Partition function of an Ising spin glass on a wheel of 10 spokes

Spins σ = ±1 on sites a to k have H = −ΣJσσ′ over 20 bonds.
J = 1: ac, ad, ae, af, ag, ah, ai, aj, bc, bk, cd, de, fg, hi, ij
J = −1: ab, ak, ef, gh, jk
Bound ln Z at kT = 2.

Bounds are rounded outwards (lower ones down, upper ones up), and the gaps between them come from the printed numbers.

As a trial state, keep only the tree ad, ag, ai, aj, ak, bk, cd, de, fg, hi. Correlations multiply along it, with t = tanh(1/2) = 0.4621, so the other bonds' J⟨σσ⟩ are: ab via k, t²; ac via d, t²; ae via d, t²; af via g, t²; ah via i, t²; bc via kad, −t⁴; ef via dag, −t⁴; gh via ai, −t³; ij via a, t²; jk via a, t². Gibbs–Bogoliubov adds (7t² − t³ − 2t⁴)/T to 11 ln 2 + 10 ln cosh(1/2), so ln Z ≥ 9.478. Retuning the tree's correlations gives 9.879, with aj moving most, to 0.86.

If a random tree contains each bond with probability ρ, then H is the mean of tree models with couplings J/ρ, and convexity bounds ln Z from above. With the two trees
ab, ag, ah, ai, bk, cd, de, ef, fg, jk
ac, ad, ae, af, aj, ak, bc, gh, hi, ij
equally likely, ln Z ≤ 11 ln 2 + 10 ln cosh(1) ≤ 11.963. Over all 15,125 spanning trees, ρ is the effective resistance: 123/275 on ab, ac, ad, ae, af, ag, ah, ai, aj, ak; 152/275 on bc, bk, cd, de, ef, fg, gh, hi, ij, jk. That gives 11.986.

Any n sites can hold Σρ ≤ n − 1, and within that limit the best ρ evens out |J|/ρ. The densest part is the whole graph, with Σ|J| = 20 for ten tree bonds. So ln Z ≤ 11 ln 2 + 10 ln cosh(1) ≤ 11.963, whatever the signs.

Splitting Z by the relative signs of some spins merges them into one, which feels the sum of their fields. Each line bounds one branch's ln Z with its own best ρ, after any constant ΣJσσ′/T among the merged spins.
a = b: field 2c + d + e + f + g + h + i + j; −1/2 + 10 ln 2 + 8 ln cosh(1) + ln cosh(1/2) ≤ 10.022
a = −b: field d + e + f + g + h + i + j − 2k; 1/2 + 10 ln 2 + 8 ln cosh(1) + ln cosh(1/2) ≤ 11.022
a = b = g: field 2c + d + e + 2f + i + j; 9 ln 2 + 4 ln cosh(9/8) + 2 ln cosh(3/4) + 2 ln cosh(1/2) ≤ 9.1234
a = b = −g: field 2c + d + e + 2h + i + j; −1 + 9 ln 2 + 6 ln cosh(1) + 2 ln cosh(1/2) ≤ 8.0813
a = −b = g: field d + e + 2f + i + j − 2k; 1 + 9 ln 2 + 6 ln cosh(1) + 2 ln cosh(1/2) ≤ 10.0813
a = −b = −g: field d + e + 2h + i + j − 2k; 9 ln 2 + 4 ln cosh(9/8) + 2 ln cosh(3/4) + 2 ln cosh(1/2) ≤ 9.1234
a = b = g = e: field 2c + 2d + f + i + j; 1/2 + 8 ln 2 + 2 ln cosh(5/4) + 2 ln cosh(3/4) + 3 ln cosh(1/2) ≤ 8.1936
a = b = g = −e: field 2c + 3f + i + j; −1/2 + 8 ln 2 + ln cosh(3/2) + ln cosh(1) + 2 ln cosh(3/4) + 3 ln cosh(1/2) ≤ 7.2113
a = b = −g = e: field 2c + 2d − f + 2h + i + j; −1/2 + 8 ln 2 + 2 ln cosh(5/4) + 3 ln cosh(1) + 2 ln cosh(1/2) ≤ 7.8583
a = b = −g = −e: field 2c + f + 2h + i + j; −3/2 + 8 ln 2 + 4 ln cosh(1) + 3 ln cosh(1/2) ≤ 6.1407
a = −b = g = e: field 2d + f + i + j − 2k; 3/2 + 8 ln 2 + 4 ln cosh(1) + 3 ln cosh(1/2) ≤ 9.1407
a = −b = g = −e: field 3f + i + j − 2k; 1/2 + 8 ln 2 + ln cosh(3/2) + 3 ln cosh(1) + 2 ln cosh(1/2) ≤ 8.4422
a = −b = −g = e: field 2d − f + 2h + i + j − 2k; 1/2 + 8 ln 2 + 4 ln cosh(9/8) + ln cosh(1) + 2 ln cosh(1/2) ≤ 8.8475
a = −b = −g = −e: field f + 2h + i + j − 2k; −1/2 + 8 ln 2 + 4 ln cosh(9/8) + 2 ln cosh(1/2) ≤ 7.4137
The table sums Z over these branches and those of further splits, giving each its own retuned tree for the lower bound. The spins are picked greedily for the upper bound, in an untimed search. Gaps are relative to ln Z − 11 ln 2, which by enumeration is 2.587.
spins merged | ln Z ≥ | ln Z ≤ | gap | time
ab | 9.980 | 11.336 | 52% | 0.09 s
abg | 10.115 | 10.725 | 24% | 0.1 s
abge | 10.170 | 10.329 | 6.1% | 0.3 s
abgej | 10.207 | 10.238 | 1.2% | 0.2 s
abgejh | 10.210 | 10.222 | 0.46% | 0.2 s
abgejhc | 10.212 | 10.213 | 0.039% | 0.1 s

Of ten rings of 3 bonds, abc, aef and agh are frustrated; of ten rings of 4 bonds, abcd, acbk, adef, aefg, afgh and aghi are frustrated. Enumeration gives the levels −14 (×4), −12 (×18), −10 (×38), −8 (×72), … and ln Z = 10.212. Bethe's choice ρ = 1 gives 10.027, which the bounds already show to be too low. At other temperatures, without branching, ln Z is bounded as follows.
T | tree ≥ | exact | reweighted ≤
8 | 7.71 | 7.79 | 7.94
4 | 8.08 | 8.29 | 8.83
1 | 15.80 | 16.00 | 20.88
1/2 | 29.43 | 29.47 | 40.70